Beyond T2 with three-electron density matrices: cyclic Ge₃, (6e, 6o)

The model geometry is C2v, with these bond lengths in Å: Ge1–Ge2, Ge2–Ge3 2.30; Ge1–Ge3 2.98. H is the Coulomb Hamiltonian of 6 electrons in the 6 natural orbitals of a ¹A₁ CASSCF/def2-SVP solution, with 45 inner orbitals (18 a₁, 5 a₂, 8 b₁, 14 b₂) kept full. This finite model is defined by its integrals in double precision, and its lower bounds say nothing about the continuum.

Orbitals (C2v labels; main atomic weights):
1 (b₂): σ*(Ge1–Ge3); Ge1/Ge3 4s 75%, Ge1/Ge3 4p 25%
2 (a₁): mixed; Ge1/Ge3 4s 73%, Ge1/Ge3 4p 23%
3 (a₁): mixed; Ge1/Ge3 4p 39%, Ge2 4p 34%
4 (a₁): mixed; Ge1/Ge3 4p 58%, Ge2 4p 37%
5 (b₂): σ*(Ge1–Ge3); Ge1/Ge3 4p 91%
6 (a₂): π*(Ge1–Ge3); Ge1/Ge3 4p 89%, non-valence 11%

The determinant Φ with occupations |222000⟩ lies at −6225.2611 hartree. E is H's lowest singlet eigenvalue, in millihartree (mEh) from there, and −E will be called the correlation energy. How much of the gap that the two-electron conditions leave do the four three-electron conditions close, and which of them matter?

Energy bounds are rounded outwards (lower ones down, upper ones up). The gaps and percentages that follow come from the printed numbers.

⟨H⟩ is linear in the one- and two-electron density matrices (the moments), so its minimum under conditions that every state obeys is a lower bound, here certified in interval arithmetic. The minimizing moments are called the optimum. With annihilators a, occupations n = a†a and their total N, ⟨B†B⟩ ≥ 0 for any linear combination B of monomials aa (D), a†a† (Q) or a†a (G). For aaa (T1) or a†aa (T2), the three-electron terms cancel in ⟨B†B + BB†⟩ ≥ 0. The moments are spin-invariant, and obey the sum rules ⟨X(N − 6)⟩ = ⟨XS_z⟩ = 0 for X = 1 or a†a.

Full CI (56 ¹A₁ functions) gives a state Ψ with the leading weights |222000⟩ 0.931, |220200⟩ 0.044, |112110⟩ 0.0073, |202020⟩ 0.0036, |022020⟩ 0.0033, |022002⟩ 0.0032. Ψ proves E ≤ −36.2375 and is numerically exact, so a lower bound's gap to that is its own slack. With two-electron moments alone:
conditions | E ≥ | gap | gap over −E | seconds
DQG | −44.22 | 7.9825 | 22% | 0.08
DQG+T1 | −37.644 | 1.4065 | 3.9% | 0.1
DQG+T1+T2 | −36.3763 | 0.1388 | 0.38% | 0.4

T1 and T2 each ask only that a sum of two squares be positive. With three-electron moments as further unknowns, each square can be held positive alone: ⟨B†B⟩ ≥ 0 for B of type aaa (D3) and a†a†a† (Q3), which add up to T1, and a†aa (E3) and a†a†a (F3), which add up to T2. The sum rules, now also with X = a†a†aa, tie the 20 electron triples to the 15 pairs. The unknowns grow from 135 to 895, and the new conditions are matrices of these sizes, by spatial symmetry.
operators | a₁ | a₂ | b₁ | b₂
D3, Q3, spin 1/2 | 23 | 13 | 12 | 22
D3, Q3, spin 3/2 | 4 | 4 | 6 | 6
E3, F3, spin 1/2 | 72 | 40 | 36 | 68
E3, F3, spin 3/2 | 27 | 17 | 18 | 28

Each line below adds some of them to DQG+T1+T2. An eigenvalue is the least value of a condition's mean square over B with coefficients of norm 1, and the last column has those below −10⁻⁵ of the conditions left out, at the optimum found. That optimum is uncertified. Its three-electron moments do not enter ⟨H⟩ and need not be unique, so one violated inequality can sometimes be mended at no cost, even where the whole condition cannot.
added | E ≥ | gap over −E | share of the DQG+T1+T2 gap closed | seconds | eigenvalues
D3 and Q3 | −36.3714 | 0.37% | 3.5% | 1.5 | E3 −0.00090, F3 −0.0011
E3 | −36.3053 | 0.19% | 51% | 2.1 | D3 −0.00004, Q3 −0.00022, F3 −0.00051
F3 | −36.2744 | 0.10% | 73% | 2.0 | D3 −0.00030, Q3 −0.00003, E3 −0.00038
E3 and F3 | −36.2412 | 0.010% | 97% | 2.6 | D3 −0.00001
all four | −36.2395 | 0.0055% | 99% | 3.0 | –

With D3 and Q3, the optimum violates F3, for example on orbitals 3, 4 [mixed] and 6 [π*(Ge1–Ge3)]. Take B₁ = a†₄↑a†₆↑a₆↓ and B₂ = a†₃↑a†₆↑a₆↓.
rounded mean of | Ψ | optimum
B₁†B₁ = (1−n₄↑)(1−n₆↑)n₆↓ = n₆↓ − n₄↑n₆↓ − n₆↑n₆↓ + n₄↑n₆↑n₆↓ | 0.00000 | 0.00009
B₂†B₂ = (1−n₃↑)(1−n₆↑)n₆↓ | 0.00000 | −0.00001
B₁†B₂ = −(1−n₆↑)n₆↓a†₃↑a₄↑ | 0.00000 | 0.00019
The last column's −0.00001 for B₂ is already impossible, and the cross term makes it worse. For B = B₁ − B₂, ⟨B†B⟩ = 0.00009 − 0.00001 − 2×0.00019 = −0.00030, against 0.00000 in Ψ. T2 lets this pass, because the optimum's ⟨BB†⟩ is just large enough to make up for it. Imposing this 2×2 block alone gives E ≥ −36.3708, closing 0.4% of the gap of that rung.

With E3, the optimum violates F3, for example on orbitals 1 [σ*(Ge1–Ge3)], 2, 3, 4 [mixed] and 5 [σ*(Ge1–Ge3)]. Take B₁ = a†₄↑a†₅↑a₂↓, B₂ = a†₁↑a†₃↑a₂↓ and B₃ = a†₂↑a†₃↑a₁↓.
rounded mean of | Ψ | optimum
B₁†B₁ = n₂↓(1−n₄↑)(1−n₅↑) = n₂↓ − n₂↓n₄↑ − n₂↓n₅↑ + n₂↓n₄↑n₅↑ | 0.934631 | 0.934363
B₂†B₂ = (1−n₁↑)n₂↓(1−n₃↑) | 0.000458 | 0.000434
B₃†B₃ = n₁↓(1−n₂↑)(1−n₃↑) | 0.000356 | 0.000309
B₁†B₂ = n₂↓a†₁↑a†₃↑a₅↑a₄↑ | −0.009292 | −0.009269
B₁†B₃ = a†₂↓a₅↑a₄↑a†₂↑a†₃↑a₁↓ = −a†₂↑a†₂↓a†₃↑a₅↑a₄↑a₁↓ | 0.000103 | 0.000101
B₂†B₃ = −(1−n₃↑)a†₂↑a†₂↓a₁↓a₁↑ | −0.000338 | −0.000355
For B = B₁ + 68B₂ + 71B₃, the last column gives ⟨B†B⟩ = 0.934363 + 4624×0.000434 + 5041×0.000309 − 136×0.009269 + 142×0.000101 − 9656×0.000355 = −0.175274, against 0.334205 in Ψ. T2 lets this pass, because the optimum's ⟨BB†⟩ is about 3.2, which makes up for it. Imposing this 3×3 block alone gives E ≥ −36.3051, closing 0.3% of the gap of that rung.

With F3, the optimum violates E3, for example on orbitals 3, 4 [mixed], 5 [σ*(Ge1–Ge3)] and 6 [π*(Ge1–Ge3)]. Take B₁ = a†₅↓a₆↑a₄↑, B₂ = a†₄↓a₆↑a₅↑ and B₃ = a†₃↓a₆↑a₅↑.
rounded mean of | Ψ | optimum
B₁†B₁ = n₄↑(1−n₅↓)n₆↑ = n₄↑n₆↑ − n₄↑n₅↓n₆↑ | 0.000290 | 0.000280
B₂†B₂ = (1−n₄↓)n₅↑n₆↑ | 0.000109 | 0.000109
B₃†B₃ = (1−n₃↓)n₅↑n₆↑ | 0.000021 | 0.000053
B₁†B₂ = −n₆↑a†₄↑a†₄↓a₅↓a₅↑ | −0.000057 | −0.000178
B₁†B₃ = n₆↑a†₃↓a†₄↑a₅↓a₅↑ | 0.000002 | −0.000038
B₂†B₃ = −n₅↑n₆↑a†₃↓a₄↓ | 0.000015 | −0.000047
For B = B₁ + B₂ + B₃, the last column gives ⟨B†B⟩ = 0.000280 + 0.000109 + 0.000053 − 2×0.000178 − 2×0.000038 − 2×0.000047 = −0.000084, against 0.000340 in Ψ. T2 lets this pass, because the optimum's ⟨BB†⟩ is about 0.98, which makes up for it. Imposing this 3×3 block alone gives E ≥ −36.2740, closing 1.1% of the gap of that rung.

The optima can be compared with Ψ. In this selection, n with no arrow counts both spins, and S is an orbital's spin.
rounded mean of | Ψ | all four | DQG+T1+T2 | DQG
n₁ | 1.977 | 1.977 | 1.977 | 1.963
n₂ | 1.977 | 1.977 | 1.976 | 1.960
n₃ | 1.907 | 1.907 | 1.907 | 1.902
n₄ | 0.101 | 0.101 | 0.101 | 0.101
n₅ | 0.027 | 0.027 | 0.027 | 0.046
n₆ | 0.012 | 0.012 | 0.013 | 0.029
a†₄↑a†₄↓a₃↓a₃↑ | −0.205 | −0.205 | −0.205 | −0.200
a†₅↑a†₅↓a₂↓a₂↑ | −0.062 | −0.062 | −0.061 | −0.079
a†₅↑a†₅↓a₁↓a₁↑ | −0.059 | −0.059 | −0.059 | −0.061
S₁·S₂ | −0.006 | −0.006 | −0.005 | −0.003
S₄·S₅ | −0.005 | −0.005 | −0.005 | −0.004

So −36.2395 ≤ E ≤ −36.2375. The three-electron conditions divide the gap by about 0.1388/0.0020 = 69, for 7.5 times the run time.